Is there a gap in a qutrit chain with the move 02 ↔ 10 ↔ 22?

Each site of an infinite chain has the states |0⟩, |1⟩, |2⟩, and H = Σhᵢ, where hᵢ acts on 2 consecutive sites as P₁ + (1/2)P₂, with orthogonal projectors on
P₁: |02⟩ − 3|10⟩ + 2|22⟩
P₂: |11⟩
Bound Δ, the infimum of the positive spectrum over all finite defects and domain walls between zero-energy states.

All bounds are rounded outwards (lower ones down, upper ones up). The percentage width comes from the printed bounds, as does the percentage after “at least”, which is rounded down.

Up to period 3, the repeating patterns on which no term acts are 0, 12 and 012.

Upper bounds. H maps a finite defect in such patterns only to other shapes and positions of it, and any positive level among these is at least Δ. A search of hundreds of defects for low levels gave these examples:
- …000 112 000… cannot move. On it H = 1/2.
- …1212 2121… reaches more than 1000 shapes. Keeping 3, 10, 40, 200, 1000 of them, always adding the narrowest neighbour (widths up to 2, 3, 4, 6, 7), and minimizing ⟨H²⟩/⟨H⟩, which ignores zero modes, gives Δ ≤ 0.115, 0.111, 0.0774, 0.0693, 0.0633.

On 3 sites, h₁+h₂ splits the strings on which it acts into connected classes:
the 9 strings connected to 002: characteristic polynomial x⁴(x − 1)(2744x⁴ − 9604x³ + 11060x² − 4487x + 377), eigenvalues 0 (×4), 0.112, 0.670, 1, 1.23, …
011 (and 2 more with this spectrum): 1/2
020 100 220 (and 1 more with this spectrum): [[1,−3,2], [−3,9,−6], [2,−6,4]]/14, eigenvalues 0 (×2), 1
111: 1

A short certificate, checked exactly, is M = 0.17{h₁,h₂} + 0.547{h₂,h₃} + 0.283{h₃,h₄} + 0.42{h₁,h₃} + 0.58{h₂,h₄} + {h₁,h₄} + ΣᵢΣ_P aᵢ(P) g(P) Pᵢ ≥ 0, where h = Σg(P) P:
projector | g | a₁, a₂, a₃, a₄ | g − Σa
P₁ | 1 | 0.056, 0.257, 0.46, 0.205 | 0.022
P₂ | 1/2 | 0.068, 0.264, 0.145, 0.001 | 0.022
The anticommutators have total weight 1 at each distance up to 3, as in H², and farther terms commute and have products ≥ 0. So the translates of M add up to at most H² − 0.022H, and Δ ≥ 0.022.

Lower bounds. Let εₘ be the least nonzero level of m consecutive terms with open ends. Terms more than 1 apart commute, so their products are ≥ 0, and ‖h‖ ≤ 1. Squaring the block and adding its translates, as Knabe did, then gives Δ ≥ (mεₘ − 1)/(m − 1), which no length below makes positive. More flexibly, a semidefinite program makes Σᵢⱼhᵢhⱼ/(m − |i − j|) − γΣhᵢ/m + Y⊗1 − 1⊗Y ≥ 0 on the block, where Y acts on the excited states of m − 1 terms, within each class of strings that they connect. Over all translates Y cancels and only distant products are missing, so H² ≥ γH and Δ ≥ γ.
m | largest matrix | εₘ ≥ | in the class of | unknowns in Y | γ | seconds
2 | 9 | 0.1120 | 002 | 2 | fails (≈ −0.099) | 0.02
3 | 27 | 0.0835 | 0002 | 21 | 0.0387 | 0.09
4 | 81 | 0.0746 | 00002 | 221 | 0.0467 | 0.3
5 | 243 | 0.0664 | 000002 | 2373 | 0.0494 | 6

What mattered at m = 4. Each version of that inequality is limited by a worst block state (uncertified), whose products at distance 0, 1, … add up to about the best γ, in units of its energy. With Y = 0 it has 32, 33, 25, 10% of its energy on successive terms, whereas Y forces equal shares.
version | % of its energy in the leading parts of h | products by distance | γ
Y = 0 | P₂: 50, P₁: 50 | 0.748, −0.905, 0.021, 0.001 | none
no products beyond distance 1 | P₁: 53, P₂: 47 | 0.7645, −0.7530 | 0.0114
full | P₂: 52, P₁: 48 | 0.7415, −0.7143, 0.0184, 0.0012 | 0.0467

So 0.0494 ≤ Δ ≤ 0.0633, a width of 22% of the upper bound. The level ε₅ exceeds Δ by at least 4.8%.